Quantum Max Cut on a graph with 12 vertices and 20 edges

On 12 qubits, hᵢⱼ = (1 − SWAPᵢⱼ)/2 projects on a singlet. Bound the top eigenvalue λ of Σ hᵢⱼ over the 20 edges 1–2, 1–3, 2–3, 2–5, 3–4, 3–6, 4–5, 4–6, 5–6, 5–8, 6–7, 7–8, 7–9, 7–11, 8–9, 8–10, 9–10, 10–11, 10–12, 11–12.

Bounds are rounded outwards (lower ones down, upper ones up). Percentages come from the printed bounds, and the share of λ that the matching achieves is rounded down.

Any state's score bounds λ from below. A maximum cut, {1,2,4,6,8,9,11,12} | {3,5,7,10}, misses 1–2, 4–6, 8–9, 11–12, and scores 16/2 as a product state. Singlets on the matching 1–2, 3–6, 4–5, 7–11, 8–9, 10–12 leave 1/4 on the other edges, and score 6 + 14/4 = 9.5.

From above, a star of d edges has Σh ≤ (d+1)/2, so the positive parts of 2⟨h⟩ − 1 form a fractional matching. Its dual, yᵢ + yⱼ ≥ 1 with y = 1/2 on every vertex, gives λ ≤ (20 + 6)/2 = 13.

Squares of Hermitian operators are nonnegative, and expand by h² = h and {hᵢⱼ, hᵢₖ} = (hᵢⱼ + hᵢₖ − hⱼₖ)/2. Images are under (1 12)(2 11)(3 10)(4 9)(5 7)(6 8).
  (5 − 2(h₂,₅ + h₄,₅ + h₅,₆ + h₅,₈))² = 25 − 10(h₂,₅ + h₄,₅ + h₅,₆ + h₅,₈) − 2(h₂,₄ + h₂,₆ + h₂,₈ + h₄,₆ + h₄,₈ + h₆,₈), weight 3, 2 images
  (3 − 2(h₁,₂ + h₁,₃ + h₂,₃))² = 9 − 6(h₁,₂ + h₁,₃ + h₂,₃), weight 5, 2 images
  (3 − 2(h₃,₄ + h₃,₆ + h₄,₆))² = 9 − 6(h₃,₄ + h₃,₆ + h₄,₆), weight 5, 2 images
The weighted sum is ≥ 0, with constant 2×3×25 + 2×5×9 + 2×5×9 = 330. Dropping non-edges, each coefficient of −h should reach 30:
  1–2, 11–12: 5×6 = 30
  1–3, 10–12: 5×6 = 30
  2–3, 10–11: 5×6 = 30
  2–5, 7–11: 3×10 = 30
  3–4, 9–10: 5×6 = 30
  3–6, 8–10: 5×6 = 30
  4–5, 7–9: 3×10 = 30
  4–6, 8–9: 3×2 + 5×6 = 36
  5–6, 7–8: 3×10 = 30
  5–8, 6–7: 3×10 = 30
So λ ≤ 330/30 = 11.

Diagonalization certifies 10.5378 ≤ λ ≤ 10.5379. Measured from the lower end, the stars are 23% off and these squares 4.4%. At level k of a hierarchy, a semidefinite program finds the best sum of squares of degree-k polynomials in Paulis or swaps:
  Pauli level 1 (36 moments): λ ≤ 14.4953, 38% off
  swap level 1 (801 moments, 0.3 s): λ ≤ 10.6464, 1.0% off
  Pauli level 2 (801 moments, 0.7 s): λ ≤ 10.5781, 0.38% off

Uncertified ⟨h⟩ at swap level 1 (in brackets, the top eigenstate), for one edge of each symmetry class: 0.84 (0.94) on 1–2, 0.22 (0.13) on 1–3, 0.41 (0.39) on 2–3, 0.52 (0.46) on 2–5, 0.78 (0.85) on 3–4, 0.61 (0.58) on 3–6, 0.60 (0.60) on 4–5, 0.11 (0.04) on 4–6, 0.60 (0.67) on 5–6, 0.65 (0.61) on 5–8.

Total spin 6 scores 0. For each lower total spin S, the top eigenvalue, and its bound from swap level 1 with ⟨hS²⟩ = S(S+1)⟨h⟩ imposed:
  S = 5, irrep [11,1], dimension 12 − 1 = 11: x/2 ≈ 3.279, where x⁴ − 16x³ + 89x² − 200x + 147 = 0; bound 3.295
  S = 4, irrep [10,2], dimension 66 − 12 = 54: 6.044; bound 6.249
  S = 3, irrep [9,3], dimension 220 − 66 = 154: 8.232; bound 8.505
  S = 2, irrep [8,4], dimension 495 − 220 = 275: 9.933; bound 10.058
  S = 1, irrep [7,5], dimension 792 − 495 = 297: 10.249; bound 10.554
  S = 0, irrep [6,6], dimension 924 − 792 = 132: 10.538; bound 10.634
Only S = 0 and 1 have bounds reaching λ.

By the printed squares alone, the matching achieves 9.5/11 ≥ 86.3% of λ.